Effective mass along ∇x from the ground state's density, in a rhombohedral lattice with space group R32

In the infinite continuum, H = −∇² + (∇²√ρ)/√ρ has ground state √ρ, where

ρ = 1 + 0.2 C₁ + 0.2 C₂
C₁ = sin(2x − y) − sin(x − 2y) − sin(x + y)
C₂ = cos(2x − z) + cos(2y + z) + cos(2x − 2y + z)

The coordinates are the phases of the reciprocal basis vectors, in which ∇² = ∂x² + ∂x∂y + ∂y² + 0.75∂z². For small k along ∇x the lowest band is φ|k|². Bound φ = m/m*, which is also a mean-field condensate's superfluid fraction at this density.

Bounds and percentage ranges are rounded outwards (lower limits down, upper ones up). Percentages come from the printed numbers.

For periodic u, the state √ρ exp(iκ(x + u)) has energy κ²J, where J = ⟨ρ|∇(x + u)|²⟩ is a mean over the cell. The best u is exact to order κ², so φ = min J. Subdividing the cell proves 0.22 ≤ ρ ≤ 1.78, so φ ≥ 0.22. By Cauchy–Schwarz, any conserved current also gives a lower bound. A uniform one gives φ ≥ 1/⟨1/ρ⟩ ≥ 0.85. At fixed x, ρ averages to 1, so no u(x) improves on φ ≤ 1.

Any u has a residual r = ∇·ρ∇(x + u), and correcting it would lower J by exactly ⟨r (−∇·ρ∇)⁻¹ r⟩. Replacing ρ there by its extremes puts the minimum between J − R/0.22 and J − R/1.78, where R = ⟨r (−∇²)⁻¹ r⟩. These 18 waves are needed, with −∇²f = tf:

wave | t | mean square
f₁ = cos(2x − y) − cos(x + y) | 3 | 1
f₂ = sin(2x − z) | 4.75 | 1/2
f₃ = sin(2y + z) + sin(2x − 2y + z) | 4.75 | 1
f₄ = cos(y − z) − cos(x − y − z) | 1.75 | 1
f₅ = sin(2x − y) + sin(x + y) | 3 | 1
f₆ = sin(2x + 2z) | 7 | 1/2
f₇ = sin(2y − 2z) + sin(2x − 2y − 2z) | 7 | 1
f₈ = cos(3x − y + z) − cos(2x + y + z) | 7.75 | 1
f₉ = cos(3x − 2y − z) − cos(x + 2y − z) | 7.75 | 1
f₁₀ = cos(2x − 3y − z) − cos(x − 3y + z) | 7.75 | 1
f₁₁ = sin 3x | 9 | 1/2
f₁₂ = sin 3y + sin(3x − 3y) | 9 | 1
f₁₃ = sin(4x − 2y) + sin(2x + 2y) | 12 | 1
f₁₄ = cos(4x − y − z) − cos(3x + y − z) | 13.75 | 1
f₁₅ = cos(4x − 3y + z) − cos(x + 3y + z) | 13.75 | 1
f₁₆ = cos(3x − 4y + z) − cos(x − 4y − z) | 13.75 | 1
f₁₇ = sin(4x − 2z) | 19 | 1/2
f₁₈ = sin(4y + 2z) + sin(4x − 4y + 2z) | 19 | 1

∇x·∇C₁ = 1.5 f₁ and ∇x·∇C₂ = −2 f₂ − f₃. So u = 0 has r = 0.3 f₁ − 0.4 f₂ − 0.2 f₃ and R = 0.3²×1/3 + 0.4²×(1/2)/4.75 + 0.2²×1/4.75 ≈ 0.05526, giving 0.748 ≤ φ ≤ 0.969, which gains nothing from below. Next vary u in f₁, f₂ and f₃.

−∇·(C₁∇f₁) = (3/4) f₅ − (9/2) f₁₁ − (9/4) f₁₂ + 3 f₁₃
−∇·(C₂∇f₁) = −(3/2) f₈ + (3/2) f₁₀ + 3 f₁₄ + 3 f₁₅
−∇·(C₁∇f₂) = (7/8) f₄ + (19/8) f₉ − (31/8) f₁₄
−∇·(C₂∇f₂) = (7/4) f₇ + 3 f₁₃ + (19/4) f₁₇
−∇·(C₁∇f₃) = (7/8) f₄ + (19/8) f₈ + (19/8) f₁₀ − (31/8) f₁₅ + (31/8) f₁₆
−∇·(C₂∇f₃) = (7/2) f₆ − (7/4) f₇ + 3 f₁₃ + (19/4) f₁₈

With coefficients c₁, c₂ and c₃, J = 1 − 0.6 c₁ + 0.4 c₂ + 0.4 c₃ + 3 c₁² + 2.375 c₂² + 4.75 c₃². Near its minimum, u = 0.1 f₁ − 0.08 f₂ − 0.04 f₃ has J ≈ 0.9448 and
r = −0.02 f₂ − 0.01 f₃ + 0.021 f₄ − 0.015 f₅ + 0.028 f₆ + 0.014 f₇ + 0.049 f₈ + 0.038 f₉ − 0.011 f₁₀ + 0.09 f₁₁ + 0.045 f₁₂ + 0.012 f₁₃ − 0.122 f₁₄ − 0.091 f₁₅ + 0.031 f₁₆ + 0.076 f₁₇ + 0.038 f₁₈.
Then R ≈ 0.00366 (its largest parts being 30% from f₁₄, 16% from f₁₅ and 12% from f₁₁), so 0.928 ≤ φ ≤ 0.943. The best u has the symmetry of ∇x·∇ρ, and all such waves up to a cutoff give:

symmetrized waves in u | J ≤ | φ ≥ | φ ≤ | width/(1 − φ) | time
11 with t ≤ 4.75 | 0.945 | 0.928 | 0.943 | 25% | 1 ms
30 with t ≤ 9.75 | 0.9431 | 0.9323 | 0.9417 | 16% | 5 ms
71 with t ≤ 18.75 | 0.9409 | 0.9382 | 0.9406 | 4.0% | 2 ms
164 with t ≤ 31 | 0.94022 | 0.93982 | 0.94017 | 0.58% | 7 ms
361 with t ≤ 52.75 | 0.940106 | 0.940072 | 0.940102 | 0.050% | 17 ms

So 1.063714 ≤ m*/m ≤ 1.063749. Second order in ρ − 1 gives 1 − 0.05526, which is provably too high, by 7.7% to 7.8% of 1 − φ. Along ∇z, φ lies in [0.9898, 0.9899], so that direction is lighter.

Changing the modulation gives:

ρ | second order | certified φ
1 + 0.1 C₁ + 0.1 C₂ | 0.9862 | [0.9859, 0.9860]
1 + 0.2 C₂ | 0.9747 | [0.9738, 0.9739]
1 + 0.2 C₁ | 0.9700 | [0.9688, 0.9689]